A ferromagnet with one antiferromagnetic bond on a graph of seven sites and nine bonds

For spins ½, Dᵢⱼ = 1/4 − Sᵢ·Sⱼ projects a pair on its singlet. Up to which K is the polarized state, of energy 0, a ground state?
  (a) H = 4D₁₂ + 2D₁₃ + D₂₃ + 2D₂₄ + 2D₃₅ + D₃₆ + 2D₄₇ + 4D₅₆ − K·D₆₇
  (b) H = D₁₃ + D₂₃ + D₂₄ + D₃₅ + D₃₆ + D₄₇ + D₅₆ + D₆₇ − K·D₁₂
  (c) H = D₁₂ + 2D₂₃ + D₂₄ + 2D₃₅ + 2D₃₆ + 2D₄₇ + D₅₆ + D₆₇ − K·D₁₃
  (d) H = D₁₂ + D₁₃ + D₂₃ + D₂₄ + D₃₅ + D₃₆ + D₄₇ + D₅₆ − K·D₆₇

Bounds are rounded outwards (lower ones down, upper ones up).

(a) By the octopus inequality of Caputo, Liggett and Richthammer, a star of positive couplings obeys Σᵢ JᵢDₖᵢ ≥ Σ JᵢJⱼDᵢⱼ/ΣJ, summed over the pairs of its ends, just as a star of conductances equals a mesh. Remove sites 1, 2, 4, 5 and 3 in turn:
  4D₁₂ + 2D₁₃ ≥ (4/3)D₂₃, making (7/3)D₂₃
  (7/3)D₂₃ + 2D₂₄ ≥ (14/13)D₃₄
  (14/13)D₃₄ + 2D₄₇ ≥ (7/10)D₃₇
  2D₃₅ + 4D₅₆ ≥ (4/3)D₃₆, making (7/3)D₃₆
  (7/3)D₃₆ + (7/10)D₃₇ ≥ (7/13)D₆₇
So H ≥ (7/13 − K)D₆₇, whatever the number of flipped spins.

One flipped spin with amplitudes cᵢ has 2⟨ψ|Dᵢⱼ|ψ⟩ = (cᵢ − cⱼ)². Take the network's voltages, in reverse order: c₆ = 26, c₇ = 0,
  c₃ = (10c₆ + 3c₇)/13 = 20
  c₅ = (c₃ + 2c₆)/3 = 24
  c₄ = (13c₇ + 7c₃)/20 = 7
  c₂ = (7c₃ + 6c₄)/13 = 14
  c₁ = (2c₂ + c₃)/3 = 16
Then 2⟨ψ|H|ψ⟩ = 4·2² + 2·4² + 6² + 2·7² + 2·4² + 6² + 2·7² + 4·2² − 26²K = 364 − 676K. The threshold is exactly K = 7/13 ≈ 0.5385.

Subtracting the mean of c leaves this unchanged, and makes the squared norm 2153 − 107²/7 = 3622/7. At K = 1, then, the ground-state energy is at least 7/13 − 1 = −6/13 ≥ −0.4616 and at most (364 − 676)/(2·(3622/7)) = −546/1811 ≤ −0.3014. Numerically (uncertified) it is −0.316.

(b) Remove sites 4, 5, 6, 7 and 3 in turn:
  D₂₄ + D₄₇ ≥ (1/2)D₂₇
  D₃₅ + D₅₆ ≥ (1/2)D₃₆, making (3/2)D₃₆
  (3/2)D₃₆ + D₆₇ ≥ (3/5)D₃₇
  (1/2)D₂₇ + (3/5)D₃₇ ≥ (3/11)D₂₃, making (14/11)D₂₃
  D₁₃ + (14/11)D₂₃ ≥ (14/25)D₁₂
So H ≥ (14/25 − K)D₁₂.

The voltages are c₁ = 25, c₂ = 0,
  c₃ = (11c₁ + 14c₂)/25 = 11
  c₇ = (5c₂ + 6c₃)/11 = 6
  c₆ = (3c₃ + 2c₇)/5 = 9
  c₅ = (c₃ + c₆)/2 = 10
  c₄ = (c₂ + c₇)/2 = 3
Then 2⟨ψ|H|ψ⟩ = 14² + 11² + 3² + 1² + 2² + 3² + 1² + 3² − 25²K = 350 − 625K. The threshold is exactly K = 14/25 = 0.56.

The squared norm becomes 972 − 64²/7 = 2708/7. At K = 1, then, the ground-state energy is at least 14/25 − 1 = −0.44 and at most (350 − 625)/(2·(2708/7)) = −1925/5416 ≤ −0.3554. Numerically it is −0.381.

(c) Remove sites 4, 5, 6, 7 and 2 in turn:
  D₂₄ + 2D₄₇ ≥ (2/3)D₂₇
  2D₃₅ + D₅₆ ≥ (2/3)D₃₆, making (8/3)D₃₆
  (8/3)D₃₆ + D₆₇ ≥ (8/11)D₃₇
  (2/3)D₂₇ + (8/11)D₃₇ ≥ (8/23)D₂₃, making (54/23)D₂₃
  D₁₂ + (54/23)D₂₃ ≥ (54/77)D₁₃
So H ≥ (54/77 − K)D₁₃.

The voltages are c₁ = 77, c₃ = 0,
  c₂ = (23c₁ + 54c₃)/77 = 23
  c₇ = (11c₂ + 12c₃)/23 = 11
  c₆ = (8c₃ + 3c₇)/11 = 3
  c₅ = (2c₃ + c₆)/3 = 1
  c₄ = (c₂ + 2c₇)/3 = 15
Then 2⟨ψ|H|ψ⟩ = 54² + 2·23² + 8² + 2·1² + 2·3² + 2·4² + 2² + 8² − 77²K = 4158 − 5929K. The threshold is exactly K = 54/77 ≈ 0.7013.

The squared norm becomes 6814 − 130²/7 = 30798/7. At K = 1, then, the ground-state energy is at least 54/77 − 1 = −23/77 ≥ −0.2988 and at most (4158 − 5929)/(2·(30798/7)) ≤ −0.2012. Numerically it is −0.208.

(d) Remove sites 1, 2, 4, 5 and 3 in turn:
  D₁₂ + D₁₃ ≥ (1/2)D₂₃, making (3/2)D₂₃
  (3/2)D₂₃ + D₂₄ ≥ (3/5)D₃₄
  (3/5)D₃₄ + D₄₇ ≥ (3/8)D₃₇
  D₃₅ + D₅₆ ≥ (1/2)D₃₆, making (3/2)D₃₆
  (3/2)D₃₆ + (3/8)D₃₇ ≥ (3/10)D₆₇
So H ≥ (3/10 − K)D₆₇.

The voltages are c₆ = 10, c₇ = 0,
  c₃ = (4c₆ + c₇)/5 = 8
  c₅ = (c₃ + c₆)/2 = 9
  c₄ = (5c₇ + 3c₃)/8 = 3
  c₂ = (3c₃ + 2c₄)/5 = 6
  c₁ = (c₂ + c₃)/2 = 7
Then 2⟨ψ|H|ψ⟩ = 1² + 1² + 2² + 3² + 1² + 2² + 3² + 1² − 10²K = 30 − 100K. The threshold is exactly K = 3/10 = 0.3.

The squared norm becomes 339 − 43²/7 = 524/7. At K = 1, then, the ground-state energy is at least 3/10 − 1 = −7/10 = −0.7 and at most (30 − 100)/(2·(524/7)) = −245/524 ≤ −0.4675. Numerically it is −0.535.